Quantum Max Cut on a graph with 7 vertices and 12 edges

On 7 qubits, hᵢⱼ = (1 − SWAPᵢⱼ)/2 projects on a singlet. Bound the top eigenvalue λ of Σ hᵢⱼ over the 12 edges 1–2, 1–5, 1–6, 2–3, 2–5, 3–4, 3–5, 3–7, 4–5, 4–7, 5–6, 6–7.

Bounds are rounded outwards (lower ones down, upper ones up). Percentages come from the printed bounds, and the share of λ that the matching achieves is rounded down.

Any state's score bounds λ from below. A maximum cut, {1,3,5,7} | {2,4,6}, misses 1–5, 3–5, 3–7, and scores 9/2 as a product state. Singlets on the matching 1–6, 3–7, 4–5 leave 1/4 on the other edges, and score 3 + 9/4 = 5.25.

From above, a star of d edges has Σh ≤ (d+1)/2, so the positive parts of 2⟨h⟩ − 1 form a fractional matching. Its dual, yᵢ + yⱼ ≥ 1 with y = 1/2 on every vertex, gives λ ≤ (12 + 3.5)/2 = 7.75.

Squares of Hermitian operators are nonnegative, and expand by h² = h and {hᵢⱼ, hᵢₖ} = (hᵢⱼ + hᵢₖ − hⱼₖ)/2.
  (9 − 5(h₁₂ + h₂₃) − 4h₂₅)² = 81 − 42.5(h₁₂ + h₂₃) − 36h₂₅ − 12.5h₁₃ − 10(h₁₅ + h₃₅), weight 4
  (4 − 2(h₃₄ + h₄₇) − 3h₄₅)² = 16 − 7(h₃₄ + h₄₇) − 9h₄₅ − 3(h₃₅ + h₅₇) − 2h₃₇, weight 4
  (5 − 2(h₂₅ + h₃₅) − 3h₄₅ − h₅₆)² = 25 − 10(h₂₅ + h₃₅) − 13.5h₄₅ − 5.5h₅₆ − 2h₂₃ − 3(h₂₄ + h₃₄) − (h₂₆ + h₃₆) − 1.5h₄₆, weight 3
  (3 − 2h₁₆ − (h₅₆ + h₆₇))² = 9 − 6h₁₆ − 3.5(h₅₆ + h₆₇) − (h₁₅ + h₁₇) − 0.5h₅₇, weight 8
  (10 − 6h₃₇ − 5(h₄₇ + h₆₇))² = 100 − 54h₃₇ − 47.5(h₄₇ + h₆₇) − 15(h₃₄ + h₃₆) − 12.5h₄₆, weight 3
  (3 − 2(h₁₅ + h₁₆ + h₅₆))² = 9 − 6(h₁₅ + h₁₆ + h₅₆), weight 21
  (3 − 2(h₃₄ + h₃₅ + h₄₅))² = 9 − 6(h₃₄ + h₃₅ + h₄₅), weight 15
The weighted sum is ≥ 0, with constant 4×81 + 4×16 + 3×25 + 8×9 + 3×100 + 21×9 + 15×9 = 1159. Dropping non-edges, each coefficient of −h should reach 172:
  1–2: 4×42.5 = 170, short by 2
  1–5: 4×10 + 8×1 + 21×6 = 174
  1–6: 8×6 + 21×6 = 174
  2–3: 4×42.5 + 3×2 = 176
  2–5: 4×36 + 3×10 = 174
  3–4: 4×7 + 3×3 + 3×15 + 15×6 = 172
  3–5: 4×10 + 4×3 + 3×10 + 15×6 = 172
  3–7: 4×2 + 3×54 = 170, short by 2
  4–5: 4×9 + 3×13.5 + 15×6 = 166.5, short by 5.5
  4–7: 4×7 + 3×47.5 = 170.5, short by 1.5
  5–6: 3×5.5 + 8×3.5 + 21×6 = 170.5, short by 1.5
  6–7: 8×3.5 + 3×47.5 = 170.5, short by 1.5
Since h ≤ 1, λ ≤ (1159 + 14)/172 < 6.8198.

Diagonalization certifies 6.17125 ≤ λ ≤ 6.17126. Measured from the lower end, the stars are 26% off and these squares 11%. At level k of a hierarchy, a semidefinite program finds the best sum of squares of degree-k polynomials in Paulis or swaps:
  Pauli level 1 (21 moments): λ ≤ 8.1866, 33% off
  swap level 1 (126 moments): λ ≤ 6.3333, 2.6% off
  Pauli level 2 (126 moments): λ ≤ 6.2669, 1.5% off
  swap level 2 (231 moments, 1 s): λ ≤ 6.17126, <0.001% off

Uncertified ⟨h⟩ at swap level 1 (in brackets, the top eigenstate): 0.71 (0.86) on 1–2, 0.30 (0.33) on 1–5, 0.52 (0.31) on 1–6, 0.66 (0.51) on 2–3, 0.35 (0.29) on 2–5, 0.33 (0.10) on 3–4, 0.41 (0.55) on 3–5, 0.45 (0.50) on 3–7, 0.67 (0.67) on 4–5, 0.64 (0.71) on 4–7, 0.59 (0.65) on 5–6, 0.70 (0.69) on 6–7. The relaxation puts 7.703 on the 21 pairs within {1…7}, where a total spin ≥ 1/2 allows (7 − 1)(7 + 3)/8 = 7.5. That constraint alone gives 6.2367, closing 60% of the gap.

Total spin 7/2 scores 0. For each lower total spin S, the top eigenvalue, and its bound from swap level 1 with ⟨hS²⟩ = S(S+1)⟨h⟩ imposed:
  S = 5/2, irrep [6,1], dimension 7 − 1 = 6: 3.153; bound 3.154
  S = 3/2, irrep [5,2], dimension 21 − 7 = 14: 5.071; bound 5.103
  S = 1/2, irrep [4,3], dimension 35 − 21 = 14: 6.171; bound 6.224
Only S = 1/2 has a bound reaching λ.

By the printed squares alone, the matching achieves 5.25/6.8198 ≥ 76.9% of λ.